A bound from hypervirial identities for a cubic potential in two dimensions

(a) A particle in two dimensions has H = −∇² + V with V = r³/2 (ħ²/2m = 1). E₀ is its lowest energy. Bound E₀ from below using only the relations between the moments of an eigenstate.
(b) E₀ is its lowest energy with angular momentum ℓ = 2. The rest is as in (a).
(c) E₀ is its lowest energy with angular momentum ℓ = 3. The rest is as in (a).

Bounds are rounded outwards (lower ones down, upper ones up). Gaps and percentages come from the rounded numbers as printed.

(a) The ground state has no node, so work among radial states. Here ∇²ψ = ψ″ + ψ′/r, with weight r.

In an eigenstate the commutator of H with rⁿ⁺¹ d/dr averages to zero. Eliminating ψ′² by the equation of motion leaves E⟨rⁿ⟩ = ⟨rⁿV + rⁿ⁺¹V′/(2n + 2)⟩ − (n³/(4(n + 1)))⟨rⁿ⁻²⟩. A combination of these reads E⟨w⟩ = ⟨wU⟩, and if its weight w(r) is positive then E ≥ inf U.

Here
  n = 0: E = ⟨5r³/4⟩
  n = 1: E⟨r⟩ = ⟨7r⁴/8 − 1/(8r)⟩
  n = 2: E⟨r²⟩ = ⟨3r⁵/4 − 2/3⟩
The weight w = r² − 4r + 5 = (r − 2)² + 1 gives wU = 3r⁵/4 − 7r⁴/2 + 25r³/4 − 2/3 + 1/(2r), and
  r(r² − 4r + 5)(U − 1/6) = 3r⁶/4 − 7r⁵/2 + 25r⁴/4 − r³/6 + 2r²/3 − 3r/2 + 1/2 = (3/4)r⁴(r − 7/3)² + (r − 1/2)²(13r²/6 + 2r + 2) + r²/8 ≥ 0
so E₀ ≥ 1/6 > 0.166.

Add
  n = 3: E⟨r³⟩ = ⟨11r⁶/16 − 27r/16⟩
The weight w = r³ − 2r² + 4/3 = (r − 4/3)²(r + 2/3) + 4/27 gives wU = 11r⁶/16 − 3r⁵/2 + 5r³/3 − 27r/16 + 4/3, and
  (3r³ − 6r² + 4)(U − 2/3) = 33r⁶/16 − 9r⁵/2 + 3r³ + 4r² − 81r/16 + 4/3 = (r − 1/2)²[(r − 3/2)²(33r²/16 + 2237r/648 + 64/27) + 193r³/648 + 113r²/288] + 47r²/768 + 41r/384 ≥ 0
so E₀ ≥ 2/3 > 0.666.

Upper bound. The mean energy of any trial state is at least E₀. The state ψ = e^(−a²r²/2) has ⟨rⁿ⁺²⟩/⟨rⁿ⟩ = (n + 2)/(2a²) and ⟨r⟩ = √π/(2a), and kinetic energy a². So ⟨H⟩ = a² + 3√π/(8a³), which has a minimum near a = 0.999, and a = 1 gives E₀ ≤ 1 + 3√π/8 < 1.665.

So 0.666 ≤ E₀ ≤ 1.665, a gap of 60% of the zero-point energy. Numerically (uncertified) E₀ ≈ 1.6578. On the same scale the lower bounds 0.166 and 0.666 miss it by 90% and 60%, and the upper by 0.43%.

(b) Writing ψ = r²e^(2iθ)f(r) makes f a radial function in 6 dimensions, with ∇²f = f″ + 5f′/r and weight r⁵.

Eliminating f′² by the equation of motion leaves E⟨rⁿ⟩ = ⟨rⁿV + rⁿ⁺¹V′/(2n + 2)⟩ − (n(n − 4)(n + 4)/(4(n + 1)))⟨rⁿ⁻²⟩.

Here
  n = 1: E⟨r⟩ = ⟨7r⁴/8 + 15/(8r)⟩
The weight w = r gives wU = 7r⁴/8 + 15/(8r), and
  r²(U − 5/2) = 7r⁵/8 − 5r²/2 + 15/8 = r(r − 1)²(7r²/8 + 7r/4 + 21/8) + (r − 21/16)² + 39/256 ≥ 0
so E₀ ≥ 5/2 = 2.5.

Upper bound. The state f = e^(−a²r²/2) has ⟨rⁿ⁺²⟩/⟨rⁿ⟩ = (n + 6)/(2a²) and ⟨r⟩ = 15√π/(16a), and kinetic energy 3a². So ⟨H⟩ = 3a² + 105√π/(64a³), which has a minimum near a = 1.08, and a = 9/8 gives E₀ ≤ 243/64 + 280√π/243 < 5.84.

So 2.50 ≤ E₀ ≤ 5.84, a gap of 58% of the height above the bottom of the well. Numerically (uncertified) E₀ ≈ 5.795. On the same scale the lower bound misses it by 57%, and the upper by 0.78%.

(c) Writing ψ = r³e^(3iθ)f(r) makes f a radial function in 8 dimensions, with ∇²f = f″ + 7f′/r and weight r⁷.

Eliminating f′² by the equation of motion leaves E⟨rⁿ⟩ = ⟨rⁿV + rⁿ⁺¹V′/(2n + 2)⟩ − (n(n − 6)(n + 6)/(4(n + 1)))⟨rⁿ⁻²⟩.

Here
  n = 1: E⟨r⟩ = ⟨7r⁴/8 + 35/(8r)⟩
The weight w = r gives wU = 7r⁴/8 + 35/(8r), and
  r²(U − 13/3) = 7r⁵/8 − 13r²/3 + 35/8 = r(r − 4/3)²(7r²/8 + 7r/3 + 14/3) + (107/27)(r − 112/107)² + 763/23112 ≥ 0
so E₀ ≥ 13/3 > 4.333.

Upper bound. The state f = e^(−a²r²/2) has ⟨rⁿ⁺²⟩/⟨rⁿ⟩ = (n + 8)/(2a²) and ⟨r⟩ = 35√π/(32a), and kinetic energy 4a². So ⟨H⟩ = 4a² + 315√π/(128a³), which has a minimum near a = 1.10, and a = 9/8 gives E₀ ≤ 81/16 + 140√π/81 < 8.127.

So 4.333 ≤ E₀ ≤ 8.127, a gap of 47% of the height above the bottom of the well. Numerically (uncertified) E₀ ≈ 8.1034. On the same scale the lower bound misses it by 47%, and the upper by 0.29%.